The magnetization curve of the spin-(1, ½) XXZ bond-alternating chain

Each cell n ∈ ℤ has spins aₙ and bₙ of lengths 1 and ½ (ħ = 1), and

H = H₀ − h Sᶻ_total, with H₀ = Σₙ [aˣₙbˣₙ + aʸₙbʸₙ + 0.5 (aᶻₙbᶻₙ + bˣₙaˣₙ₊₁ + bʸₙaʸₙ₊₁) + 0.25 bᶻₙaᶻₙ₊₁].

Bound M, the ground state's Sᶻ per cell, for h ≥ 0.

Bounds on energies, M and h are rounded outwards (lower ones down, upper ones up). Widths come from the printed bounds.

Let e(h) be the ground-state energy per cell. At h = 0.8, the translates of

K = 0.6 (aˣ₂bˣ₂ + aʸ₂bʸ₂) + 0.4 (aˣ₃bˣ₃ + aʸ₃bʸ₃) + 0.3 aᶻ₂bᶻ₂ + 0.2 aᶻ₃bᶻ₃ + 0.2 (bˣ₁aˣ₂ + bʸ₁aʸ₂) + 0.3 (bˣ₂aˣ₃ + bʸ₂aʸ₃) + 0.1 bᶻ₁aᶻ₂ + 0.15 bᶻ₂aᶻ₃ − 0.4 aᶻ₂ − 0.4 aᶻ₃ − 0.1 bᶻ₁ − 0.4 bᶻ₂ − 0.3 bᶻ₃

add up to H. The lowest sectors of K begin at −0.957 for total Sᶻ = −½ (18 states), −1.354 for ½ (18), −1.36405 for 3/2 (12) and −1.265 for 5/2 (5). So e(0.8) ≥ −1.365.

Below, L ≤ e comes in the same way from clusters of up to nine spins, with optimized weights. These are separate certificates, which are not printed, and L(0.8) = −1.3452 improves on the bound from K. A matrix-product state with ⟨H₀⟩ ≤ ε and magnetization m (both rounded safely) gives e ≤ U = ε − hm, rounded up. Reversing all spins shows that M ≥ 0 for h > 0. A ground state at h is a trial state at h′, so (h′ − h)M ≤ U(h) − L(h′), and the best h′ on each side gives the last column. A cluster certificate proves M = 1.5 for h > 1.640.

h | ε | m | U | L | proved M
0 | −1.0054 | 0 | −1.0054 | −1.0126 | within ±0.23
0.2 | −0.9649 | 0.3944 | −1.0437 | −1.0502 | 0.15 to 0.50
0.4 | −0.9421 | 0.5 | −1.1421 | −1.1439 | 0.459 to 0.508
0.6 | −0.9421 | 0.5 | −1.2421 | −1.2437 | 0.491 to 0.516
0.8 | −0.9421 | 0.5 | −1.3421 | −1.3452 | 0.495 to 0.591
1 | −0.7761 | 0.676 | −1.4521 | −1.4602 | 0.53 to 0.82
1.2 | −0.5709 | 0.8632 | −1.6067 | −1.6159 | 0.73 to 1.00
1.4 | −0.3346 | 1.0447 | −1.7971 | −1.8048 | 0.90 to 1.19
1.6 | 0.077 | 1.3167 | −2.0297 | −2.0337 | 1.12 to 1.48
1.8 | 0.375 | 1.5 | −2.325 | −2.325 | 1.5

The trial energy −0.9421 − 0.5h exceeds L(0.4) by at most 0.0018 and L(0.8) by at most 0.0031, so 0.5 − 0.0018/(h − 0.4) ≤ M ≤ 0.5 + 0.0031/(0.8 − h) in between. For 0.5 ≤ h ≤ 0.7, this keeps M within 0.482 to 0.531, where 1/2 is 1/3 of saturation. The trial state at h = 0.4 has, averaged over n, ⟨aᶻₙ⟩ = 0.618, ⟨bᶻₙ⟩ = −0.118, ⟨aˣₙbˣₙ + aʸₙbʸₙ⟩ = −0.624, ⟨aᶻₙbᶻₙ⟩ = −0.272, ⟨bˣₙaˣₙ₊₁ + bʸₙaʸₙ₊₁⟩ = −0.302 and ⟨bᶻₙaᶻₙ₊₁⟩ = −0.123.

At h = 0.6, the rows 0.4 and 0.8 give (−1.1439 + 1.2421)/0.2 ≤ M ≤ (−1.2421 + 1.3452)/0.2. That interval depends on the cluster (a run of sites in the order a₁, b₁, a₂, …) as follows.

best of up to three clusters of each length, by the sum of both L | L(0.4) | L(0.8) | M(0.6) | width, as a part of saturation | time
a₁b₁a₂ | −1.184 | −1.449 | 0.29 to 1.04 | 50% | 0.06 s
a₁…b₂ | −1.179 | −1.379 | 0.31 to 0.69 | 25% | 0.07 s
a₁…a₃ | −1.1519 | −1.364 | 0.45 to 0.61 | 11% | 0.1 s
a₁…b₃ | −1.1518 | −1.353 | 0.45 to 0.56 | 7.3% | 0.2 s
b₁…b₄ | −1.1476 | −1.3482 | 0.472 to 0.531 | 3.9% | 1 s
a₁…b₄ | −1.1456 | −1.3468 | 0.482 to 0.524 | 2.8% | 4 s
first table (up to 9 spins) | −1.1439 | −1.3452 | 0.491 to 0.516 | 1.7% | 5 s

The rounded table can't prove an exactly flat plateau, but it limits how wide one can be. A state of magnetization M has ⟨H₀⟩ ≥ L + hM for every row of the first table. To be a ground state it must lie at or below every trial energy, which is possible only between the fields listed here for chosen values of M.

M | ⟨H₀⟩ ≥ | lowest h | highest h
0 | −1.0126 | 0 | (−0.9649 + 1.0126)/0.3944 ≤ 0.13
1/2 | −0.9437 | (−0.9437 + 0.9649)/(0.5 − 0.3944) ≥ 0.20 | (−0.7761 + 0.9437)/(0.676 − 0.5) ≤ 0.96
1 | −0.4048 | (−0.4048 + 0.5709)/(1 − 0.8632) ≥ 1.21 | (0.077 + 0.4048)/(1.3167 − 1) ≤ 1.53